The best order of 6 unequal screened charges in a linear harmonic trap

6 classical particles move on the x axis: 5 of kind A (charge q = 2, trap energy x² − x) and 1 of kind B (charge q = 3, trap energy 1.5x²). A pair at distance r adds qq′ exp(−r)/r. Find the order in the ground state, and enclose its energy E₀.

Bounds, including the cost of other orders, are rounded outwards (lower ones down, upper ones up), and the closest rival's energy down and its slack up. Percentages come from the printed bounds.

In a fixed order each pair energy is convex in x′ − x, so it lies above its tangent at trial positions, a constant force qq′ e⁻ʳ(1 + r)/r². The particles then decouple. With G the net force on one from the others and the linear term, minimizing kx²/2 − Gx, where k = q, gives E ≥ E_trial − Σ (kx − G)²/(2k) for that whole order. Take BAAAAA at −1.67, −0.62, 0.18, 0.96, 1.77, 2.7. For each later particle, a row gives the distance, the pair energy and the force on that particle.
B₁ | 1.05, 1.999644, 3.9041 | 1.85, 0.509958, 0.7856 | 2.63, 0.164438, 0.227 | 3.44, 0.055927, 0.0722 | 4.37, 0.01737, 0.0213
A₂ | 0.8, 2.246645, 5.055 | 1.58, 0.521456, 0.8515 | 2.39, 0.153355, 0.2175 | 3.32, 0.043558, 0.0567
A₃ | 0.78, 2.3508, 5.3646 | 1.59, 0.51302, 0.8357 | 2.52, 0.127714, 0.1784
A₄ | 0.81, 2.19683, 4.909 | 1.74, 0.403495, 0.6354
A₅ | 0.93, 1.697005, 3.5217
particle | G | kx | slack
B₁ | −5.0102 | −5.01 | 6.7×10⁻⁹
A₂ | −1.2766 | −1.24 | 0.00033
A₃ | 0.4619 | 0.36 | 0.0026
A₄ | 1.8987 | 1.92 | 0.00011
A₅ | 3.5127 | 3.54 | 0.00019
A₆ | 5.4135 | 5.4 | 4.6×10⁻⁵
The rows' pair energies sum to 2.747337 + 2.965014 + 2.991534 + 2.600325 + 1.697005, and the trap adds 10.954650. The minimum for BAAAAA is therefore in [23.9525, 23.9559].

trial for BAAAAA | lower | upper | gap/E₀
equal spacing 0.9 from −1.65, matched to the equilibrium | 18.9 | 24.5 | 23%
equilibrium rounded to 0.1 | 23.67 | 23.99 | 1.3%
equilibrium rounded to 0.01 | 23.9525 | 23.9559 | 0.014%
equilibrium rounded to 0.001 | 23.955624 | 23.955688 | 0.00027%

The closest rival, ABAAAA, taken at −1.83, −0.79, 0.15, 0.94, 1.75, 2.68, has the unbalanced forces 0.065, −0.075, 0.063, −0.124, 0.007, 0.054, so it can't go below its energy less its slack, 24.769 − 0.008 = 24.761. Certifying all 6 orders at their equilibria, in interval arithmetic, took under 0.01 s.
rank | order | spacings | E, at least
1 | BAAAAA | 1.05, 0.80, 0.78, 0.81, 0.93 | 23.955684
2 | ABAAAA | 1.03, 0.94, 0.79, 0.81, 0.93 | 24.769
3 | AABAAA | 0.92, 0.90, 0.92, 0.82, 0.94 | 25.72
4 | AAABAA | 0.91, 0.79, 0.86, 0.95, 0.95 | 26.83
5 | AAAABA | 0.91, 0.79, 0.75, 0.86, 1.09 | 28.16
6 | AAAAAB | 0.91, 0.79, 0.75, 0.76, 0.92 | 29.87
The first equilibrium's energy is at most 23.955685. So 23.955684 ≤ E₀ ≤ 23.955685, and the ground state is BAAAAA. Any other order costs at least 0.81 more, about 3.4% of E₀.